The mixture A₁₀B₄ in a one-dimensional trap, with contact forces

Ten bosons A of mass 3 and four bosons B of mass 4 move in ℝ, each with p²/2m + ½mx² (ħ = ω = 1). A pair at distance r has V = 0.1δ(r) for AA, V = −0.4δ(r) for AB and V = 0.2δ(r) for BB. E is the ground-state energy.

Bounds, including those on the pairs' levels, are rounded outwards (lower ones down, upper ones up). The gap and percentages come from the printed numbers.

The total mass is 30 + 16 = 46. Post's identity makes H − 1/2 a sum of pair terms ½wp² + ½kr² + V, with k = mm′/46 and w = (m + m′)²/(46mm′). For gδ(r) the lowest level is η√(wk), where 2Γ(¾ − η/2)/Γ(¼ − η/2) = −γ and γ = g/(w³k)^¼.
pair | number | k | w | √(wk) | γ | η | level ≥
AA | 45 | 9/46 | 2/23 | 0.130435 | 0.93897 | 0.876313 | 0.1143
AB | 40 | 6/23 | 49/552 | 0.15217 | −3.4416079 | −5.90147 | −0.8981
BB | 6 | 8/23 | 2/23 | 0.1739 | 1.626 | 1.0265 | 0.1785
So E ≥ 0.5 + 45 × 0.1143 − 40 × 0.8981 + 6 × 0.1785 = −29.2095.

The internal kinetic energy of A₁₀ and B₄ can be reshared, since any normalized mix of pᵢ − P/N, pⱼ − P′/N′ and two species' relative momentum is conjugate to r, with P and P′ their total momenta. A share s from N bosons of total mass M gives like pairs w = 4s/M, and n unlike pairs √w = Σ√(s(N − 1)²/Mn) + √((M + M′)²/46MM′n). A gives 0.08 (was 15/23) to AA and 0.92 (was 8/23) to AB; B gives 0.964 (was 15/23) to AB and 0.036 (was 8/23) to BB (40 ms to optimize).
pair | w, rounded down | √(wk) | γ | η | level ≥
AA | 0.08 × 2/15 ≥ 0.010666 | 0.04568 | 4.530 | 1.2779 | 0.0583
AB | [√(0.92 × 27/400) + √(0.964 × 9/640) + √(23/9600)]² ≥ 0.17187 | 0.21174 | −2.096786 | −2.14521 | −0.4543
BB | 0.036 × 1/4 ≥ 0.0090000 | 0.05595 | 8.913 | 1.3796 | 0.0771
Now E ≥ 0.5 + 45 × 0.0583 − 40 × 0.4543 + 6 × 0.0771 = −14.5859.

From above take exp(−½Σar²), with a = 0.196 for AA, 1.04 for AB and 0.183 for BB. A pair has ⟨r²⟩ = (1/2)R and ⟨δ⟩ = 1/√(πR), where R is its resistance in a network of conductances a. Modes within A have stiffness 10 × 0.196 + 4 × 1.04 = 6.12 and within B have stiffness 10 × 1.04 + 4 × 0.183 = 11.132. Energies are rounded up.
pair | R | (1/4)a(1/m + 1/m′) | (1/4)kR | ⟨V⟩ | all such pairs
AA | 2/6.12 ≈ 0.3268 | 0.0327 | 0.0160 | 0.0987 | 6.6330
AB | (9/10)/6.12 + (3/4)/11.132 + 1/41.60 ≈ 0.2385 | 0.1517 | 0.0156 | −0.4621 | −11.7920
BB | 2/11.132 ≈ 0.17966 | 0.0229 | 0.0157 | 0.2663 | 1.8294
With the centre of mass, E ≤ −2.8296.

So −14.5859 ≤ E ≤ −2.8296. The gap 11.7563 is 48% of the trial state's Σ|⟨V⟩| = 24.5, and resharing closed 55% of Post's. Gaussians of the unrounded widths overshoot the reshared levels by totals of 2.9052 for AA, 7.5192 for AB and 1.3045 for BB, leaving 0.0274 for the trial state's extra kinetic energy and rounding. Attraction wins, as E is below the free 7. Without the trap this state has internal energy −4.767 or less, so some of the atoms bind by themselves.

Changing only AB gives:
V for AB | A's share to AB | Post | reshared | upper
0.4δ(r) | 0.54 | 14.142 | 14.325 | 19.587
−0.2δ(r) | 0.77 | −1.846 | 0.792 | 4.928
−0.8δ(r) | 0.987 | −137.450 | −68.747 | −30.331